Magnetization curves of an Ising model on the spinel cation lattice, with J₁, J₂, J₃ and J₅

The infinite spinel cation lattice has sites (1,1,−3), (3,−1,−1) of type A and (0,0,0), (2,2,0), (2,0,2), (0,2,2) of type B, repeated with periods (4,4,0), (4,0,4) and (0,4,4), with metric R² = x² + y² + z². Each site has a spin σ = ±1, and H = Σ J σᵢσⱼ, counting each pair once, with couplings labelled by symmetry class.

class | R² | example | pairs per site
1 | 8 | (0,0,0) to (2,2,0), B–B | 2
2 | 11 | (−3,1,1) to (0,0,0), A–B | 4
3 | 12 | (−1,3,−1) to (−3,1,1), A–A | 2/3
5 | 27 | (5,1,1) to (0,0,0), A–B | 4

Bound the least energy per site E₀ at each magnetization M from 0 to 1/2, for (J₁, J₂, J₃, J₅) = (12, 9, 2, 1).

With spatial averages M = ⟨σ⟩ and C = ⟨σᵢσⱼ⟩, the energy per site is E = 2J₁C₁ + 4J₂C₂ + (2/3)J₃C₃ + 4J₅C₅. An inequality that holds in every state of a small cluster can be averaged over all the cluster's symmetry images. That makes it a linear constraint on these moments in any configuration, periodic or not. Below, a, b, c, … are the values on a cluster's sites, in order, and brackets give the classes of their pairs. Coexisting domains of two structures attain the chord between their points (M, E). Kanamori's method proves a chord to be E₀ by writing E minus the chord as a sum of nonnegative terms. Overall M = (M_A + 2M_B)/3.

For (12, 9, 2, 1), E = 24C₁ + 36C₂ + (4/3)C₃ + 4C₅. A search of periodic cells suggests these structures, with moments (M_A, M_B, C₁, C₂, C₃, C₅):
I: σ = −1 only where x + y + z ≡ 4 mod 8 (6-site cell); (1, −1/2, 0, −1/2, 1, −1/2); M = 0, E = −56/3
II: σ = −1 on type A and σ = +1 on type B; (−1, 1, 1, −1, 1, −1); M = 1/3, E = −44/3
III: σ = −1 only at (1,1,−3), (6,0,−2), (−2,−2,0), (4,4,0), (−2,6,0), (4,−2,2), (0,2,2), (−5,3,3), (−2,0,6), with periods (8,−4,4), (4,8,−4), (−4,4,8) (42-site cell); (5/7, 1/2, 0, 3/14, 4/7, 1/2); M = 4/7, E = 220/21

On the triangle a (3,−1,−1), b (0,0,0), c (5,1,1) [types ABA; ab in class 2; ac in 3; bc in 5], ⟨(a+b−c)²⟩ = 3 + 2C₂ − 2C₃ − 2C₅ ≥ 1, as the sum is odd, so L₁ = 1 + C₂ − C₃ − C₅ ≥ 0.
On the 5-site cluster a (3,−1,−1), b (0,0,0), c (2,2,0), d (1,−3,1), e (2,0,2) [types ABBAB; bc, be, ce in 1; ab, ac, ae, bd, de in 2; ad in 3; cd in 5], ⟨(a+b+c+d+e)²⟩ = 5 + 6C₁ + 10C₂ + 2C₃ + 2C₅ ≥ 1, so L₂ = 2 + 3C₁ + 5C₂ + C₃ + C₅ ≥ 0.
On a (1,1,−3), b (3,−1,−1), c (−1,3,−1), d (0,0,0), e (2,2,0), f (1,−3,1), g (5,1,1), k (2,0,2), l (0,2,2), m (−1,−1,3), o (3,3,3) [types AAABBAABBAA], add these lines, whose means follow the arrows:
  −3(b + c + m + o) → −12M_A
  −6(d + e + k + l) → −24M_B
  6(de + dk + dl + ek + el + kl) → 36C₁
  3(bd + be + bk + cd + ce + cl + dm + eo + km + ko + lm + lo) + ad + ae + df + eg + fk + gk → 42C₂
  ak + al + dg + ef + fl + gl → 6C₅
Over 2¹¹ states the least sum is −24, so L₃ = 4 − 2M_A − 4M_B + 6C₁ + 7C₂ + C₅ ≥ 0.
Chord I–II is exact, as E − (12M − 56/3) = 2L₁ + 4L₂ + 2L₃ + (2/3)(1 − C₃) ≥ 0.
On (0,0,0), (−3,1,1) [types BA; in class 2], L₄ = ⟨(1−a)(1−b)⟩ = 1 − M_A − M_B + C₂ ≥ 0.
On (0,0,0), (2,2,0) [types BB; in class 1], L₅ = ⟨(1−a)(1−b)⟩ = 1 − 2M_B + C₁ ≥ 0.
On a cluster of 9 sites, optimized weights (not listed), checked on all 2⁹ states, give L₆ = 44 − 34M_A − 72M_B + 39C₁ + 33C₂ + 3C₃ + 15C₅ ≥ 0.
On a (2,−2,−4), b (4,0,−4), c (5,−3,−3), d (1,1,−3), e (2,−4,−2), f (0,−2,−2), g (6,0,−2), k (4,2,−2), l (3,−1,−1), m (4,−4,0), o (6,−2,0), p (0,0,0), r (2,2,0), s (1,−3,1), t (5,1,1), u (4,−2,2), v (2,0,2) [types BBAABBBBABBBBAABB], add:
  −5(c + d + s + t) − 8l → −28M_A
  −4(a + b + e + f + g + k + m + o + p + r + u + v) → −48M_B
  ab + ae + af + bg + bk + ef + em + fp + gk + go + kr + mo + mu + ou + pr + pv + rv + uv → 18C₁
  ac + ad + al + bc + bd + bl + ce + cg + cm + co + df + dk + dp + dr + el + es + fl + fs + gl + gt + kl + kt + lm + lo + lp + lr + lu + lv + ms + ot + ps + rt + su + sv + tu + tv → 36C₂
  cl + dl + ls + lt → 4C₃
Over 2¹⁷ states the least sum is −34, so L₇ = 17 − 14M_A − 24M_B + 9C₁ + 18C₂ + 2C₃ ≥ 0.
Chord II–III is exact, as E − ((528/5)M − 748/15) = (112/5)L₄ + (56/5)L₅ + (4/15)L₆ + (4/15)L₇ ≥ 0.

So in a field, with energy E − hM, M = 0 for 0 < h < 12 and M = 1/3 for 12 < h < 528/5. A linear program at fixed M also bounds E₀, starting from the range that the one-site moments leave each term alone (Fréchet's inequalities). The table gives its bound at the M of I and II as larger clusters are admitted, and the worst gap there, relative to the 592/27 by which II beats a random arrangement with the same M, which has E = 196/27.

M | 0 | 1/3 | gap
each term alone (Fréchet) | −196/3 | −68/3 | 213%
plus L on ≤ 3 sites | −196/3 | −68/3 | 213%
plus L on ≤ 5 sites | −68/3 | −68/3 | 36%
plus L on ≤ 9 sites | −68/3 | −1828/117 | 18%
plus L on ≤ 11 sites | −56/3 | −44/3 | 0
plus L on ≤ 17 sites | −56/3 | −44/3 | 0

The searches whose results were kept took 2 s.